Local energies for Rydberg atoms with blockade on a graph of five sites and seven bonds

The bonds ⟨ij⟩ are 1–2, 1–3, 1–4, 2–5, 3–4, 3–5, 4–5. Each atom is 0 or 1 (excited, at energy δ), and bonded atoms are never both excited. Each allowed flip has amplitude −g. Enclose the lowest eigenvalue E₀ for
  (a) g = 1; δ = −6
  (b) g = 3; δ = −1
  (c) g = 1 on site 2 and 2 elsewhere; δ = 0 on site 2, 2 on sites 1, 5 and −4 elsewhere

Bounds are rounded outwards (lower ones down, upper ones up). Percentages come from the rounded numbers as printed.

(a) No off-diagonal element is positive, so by Perron–Frobenius some ground state is nonnegative and has every symmetry. Up to the site permutations (1 5) and (3 4), the amplitudes (with their weights) are ψ₁ on 00000 (1), ψ₂ on 10000 (2), ψ₃ on 01000 (1), ψ₄ on 00100 (2), ψ₅ on 10001 (1), ψ₆ on 01100 (2). The weight w counts the configurations that share an amplitude. H is symmetric for the squared norm Σ wψ², and ⟨H⟩ = Σ wψ(Hψ)/Σ wψ². On the amplitudes, H acts as
  (Hψ)₁ = −2ψ₂ − ψ₃ − 2ψ₄
  (Hψ)₂ = −ψ₁ − 6ψ₂ − ψ₅
  (Hψ)₃ = −ψ₁ − 6ψ₃ − 2ψ₆
  (Hψ)₄ = −ψ₁ − 6ψ₄ − ψ₆
  (Hψ)₅ = −2ψ₂ − 12ψ₅
  (Hψ)₆ = −ψ₃ − ψ₄ − 12ψ₆
The row sums are −5, −8, −9, −8, −14, −14, so E₀ ≥ −14 (Gershgorin).

For any positive ψ, the lowest level is a weighted average of the entry-by-entry ratios Hψ/ψ, as the overlap of ψ with that nonnegative ground state shows. So the least ratio is a lower bound (Barta), while ⟨H⟩ is an upper bound. ψ = (1, 1, 2, 1, 4, 5) gives Hψ = (−6, −11, −23, −12, −50, −63), with ratios −6, −11, −11.5, −12, −12.5, −12.6. The least gives E₀ ≥ −63/5 = −12.6, and ⟨H⟩ = (−6 − 22 − 46 − 24 − 200 − 630)/(1 + 2 + 4 + 2 + 16 + 50) = −928/75 ≤ −12.3733.

ψ = (1, 1, 4, 2, 4, 12) gives Hψ = (−10, −11, −49, −25, −50, −150), with ratios −10, −11, −12.25, −12.5, −12.5, −12.5. The least gives E₀ ≥ −25/2 = −12.5, and ⟨H⟩ = (−10 − 22 − 196 − 100 − 200 − 3600)/(1 + 2 + 16 + 8 + 16 + 288) = −4128/331 ≤ −12.4712.

ψ = (5, 3, 27, 14, 13, 85) gives Hψ = (−61, −36, −337, −174, −162, −1061), with ratios of about −12.2, −12, −12.48, −12.43, −12.46, −12.48. The least gives E₀ ≥ −1061/85 ≥ −12.4824, and ⟨H⟩ = (−305 − 216 − 9099 − 4872 − 2106 − 180370)/(25 + 18 + 729 + 392 + 169 + 14450) ≤ −12.4797.

Hence −12.4824 ≤ E₀ ≤ −12.4797, a gap of 0.56% of the trial energy's depth below the best unsymmetrized configuration (at −12). Numerically (uncertified) E₀ ≈ −12.48004, so the lower bound has 87% of the slack.

(b) Now
  (Hψ)₁ = −6ψ₂ − 3ψ₃ − 6ψ₄
  (Hψ)₂ = −3ψ₁ − ψ₂ − 3ψ₅
  (Hψ)₃ = −3ψ₁ − ψ₃ − 6ψ₆
  (Hψ)₄ = −3ψ₁ − ψ₄ − 3ψ₆
  (Hψ)₅ = −6ψ₂ − 2ψ₅
  (Hψ)₆ = −3ψ₃ − 3ψ₄ − 2ψ₆
The row sums are −15, −7, −10, −7, −8, −8, so E₀ ≥ −15.

ψ = (5, 3, 4, 3, 3, 3) gives Hψ = (−48, −27, −37, −27, −24, −27), with ratios −9.6, −9, −9.25, −9, −8, −9. The least gives E₀ ≥ −48/5 = −9.6, and ⟨H⟩ = (−240 − 162 − 148 − 162 − 72 − 162)/(25 + 18 + 16 + 18 + 9 + 18) = −473/52 ≤ −9.0961.

ψ = (14, 8, 11, 8, 7, 8) gives Hψ = (−129, −71, −101, −74, −62, −73), with ratios of about −9.21, −8.875, −9.18, −9.25, −8.86, −9.125. The least gives E₀ ≥ −37/4 = −9.25, and ⟨H⟩ = (−1806 − 1136 − 1111 − 1184 − 434 − 1168)/(196 + 128 + 121 + 128 + 49 + 128) = −6839/750 ≤ −9.1186.

ψ = (65, 35, 52, 38, 30, 38) gives Hψ = (−594, −320, −475, −347, −270, −346), with ratios of about −9.14, −9.14, −9.13, −9.13, −9, −9.11. The least gives E₀ ≥ −64/7 ≥ −9.1429, and ⟨H⟩ = (−38610 − 22400 − 24700 − 26372 − 8100 − 26296)/(4225 + 2450 + 2704 + 2888 + 900 + 2888) ≤ −9.1235.

Hence −9.1429 ≤ E₀ ≤ −9.1235, a gap of 0.27% of the trial energy's depth below the best unsymmetrized configuration (at −2). Numerically E₀ ≈ −9.1237, so the lower bound has 99% of the slack.

(c) Now
  (Hψ)₁ = −4ψ₂ − ψ₃ − 4ψ₄
  (Hψ)₂ = −2ψ₁ + 2ψ₂ − 2ψ₅
  (Hψ)₃ = −ψ₁ − 4ψ₆
  (Hψ)₄ = −2ψ₁ − 4ψ₄ − ψ₆
  (Hψ)₅ = −4ψ₂ + 4ψ₅
  (Hψ)₆ = −2ψ₃ − ψ₄ − 4ψ₆
The row sums are −9, −2, −5, −7, 0, −7, so E₀ ≥ −9.

ψ = (6, 2, 4, 6, 1, 5) gives Hψ = (−36, −10, −26, −41, −4, −34), with ratios of about −6, −5, −6.5, −6.83, −4, −6.8. The least gives E₀ ≥ −41/6 ≥ −6.8334, and ⟨H⟩ = (−216 − 40 − 104 − 492 − 4 − 340)/(36 + 8 + 16 + 72 + 1 + 50) = −1196/183 ≤ −6.5355.

ψ = (11, 3, 9, 13, 2, 12) gives Hψ = (−73, −20, −59, −86, −4, −79), with ratios of about −6.64, −6.67, −6.56, −6.62, −2, −6.58. The least gives E₀ ≥ −20/3 ≥ −6.6667, and ⟨H⟩ = (−803 − 120 − 531 − 2236 − 8 − 1896)/(121 + 18 + 81 + 338 + 4 + 288) = −2797/425 ≤ −6.5811.

ψ = (70, 18, 57, 83, 7, 76) gives Hψ = (−461, −118, −374, −548, −44, −501), with ratios of about −6.59, −6.56, −6.56, −6.60, −6.29, −6.59. The least gives E₀ ≥ −548/83 ≥ −6.6025, and ⟨H⟩ = (−32270 − 4248 − 21318 − 90968 − 308 − 76152)/(4900 + 648 + 3249 + 13778 + 49 + 11552) = −4693/712 ≤ −6.5912.

Hence −6.6025 ≤ E₀ ≤ −6.5912, a gap of 0.44% of the trial energy's depth below the best unsymmetrized configuration (at −4). Numerically E₀ ≈ −6.5913, so the lower bound has over 99% of the slack.